The Neumann gap of an undecomino

· · A ·
B C D E
F G H I
J K · ·

With ∂ψ/∂n = 0 on the boundary of these 11 unit squares, the continuum −∇² has λ₁ = 0. Bound λ₂. How good are the upper bounds from its area and moments?

Bounds are rounded outwards (lower ones down, upper ones up). Widths and ratios come from the printed bounds.

Let m be the mean of ψ on a square. Over adjacent pairs, Σ(m − m′)² ≤ ∫|∇ψ|², and the variance within the squares is at most ∫|∇ψ|²/π². Adding the variances between and within them gives 1/λ₂ ≤ 1/a + 1/π², where a is the gap of the squares' graph Laplacian.

Dropping BF, DH, EI and JK leaves a tree. Join every pair of squares by its path. By Cauchy–Schwarz, 11/a is at most the largest total length of the paths through one link.

link | smaller side | sizes | each side's summed distances to it | total length
CG | ABCDE | 5, 6 | 6, 7 | 5×6 + 6×6 + 5×7 = 101
CD | ADE | 3, 8 | 2, 14 | 3×8 + 8×2 + 3×14 = 82
FG | FJ | 2, 9 | 1, 15 | 2×9 + 9×1 + 2×15 = 57
GH | HI | 2, 9 | 1, 15 | 2×9 + 9×1 + 2×15 = 57
FJ | J | 1, 10 | 0, 24 | 10 + 24 = 34
HI | I | 1, 10 | 0, 24 | 10 + 24 = 34
AD | A | 1, 10 | 0, 23 | 10 + 23 = 33
DE | E | 1, 10 | 0, 23 | 10 + 23 = 33
BC | B | 1, 10 | 0, 18 | 10 + 18 = 28
GK | K | 1, 10 | 0, 17 | 10 + 17 = 27

So a ≥ 11/101 and λ₂ ≥ 0.107. The full Laplacian has the diagonal (1, 2, 3, 4, 2, 3, 4, 3, 2, 2, 2). With 0.405 taken off it, the pivots are 0.595, 1.60, 1.97, 1.41, 0.884, 1.64, 1.33, −1.89, 4.42, 0.981, 0.0067. Only H's is negative, so a > 0.405 and λ₂ ≥ 0.389. From above, try a bilinear ψ with these corner values:

  ·   · −21 −19   ·
 14   8 −11 −19 −23
 17  11  −3 −17 −23
 22  18   7 −15 −22
 24  21  19   ·   ·

Summed from A to K, ∫|∇ψ|² = (304 + 270 + 1840 + 912 + 160 + 370 + 1380 + 2224 + 268 + 112 + 672)/6 = 4256/3, ∫ψ² = (11152 + 5760 + 970 + 6072 + 15208 + 10588 + 3138 + 2860 + 13474 + 16312 + 9822)/36 = 23839/9 and ∫ψ = −1/4. Without its mean, ψ gives λ₂ ≤ 0.536. On triangles of diameter h, Crouzeix–Raviart elements with Liu's correction, and conforming linear ones, give these lower and upper bounds:

h | edges | lower | upper | width/upper | time
1 | 74 | 0.437 | 0.537 | 19% | 10 ms
1/2 | 280 | 0.464 | 0.501 | 7.4% | 20 ms
1/4 | 1088 | 0.474 | 0.489 | 3.1% | 40 ms
1/8 | 4288 | 0.4786 | 0.4839 | 1.1% | 0.2 s (also bounding λ₃ to λ₆)

From the picture's lower left corner, the centroid is (41/22, 41/22), the variances of x and y are 1777/1452 and 1249/1452, and their covariance is 39/121. So 3x + 2y, less its mean, gives λ₂ ≤ 0.710, which is 1.5 times the table's 0.4839. The disc of equal area (Szegő–Weinberger) gives 1.8412²π/11 ≤ 0.969, or 2.0 times.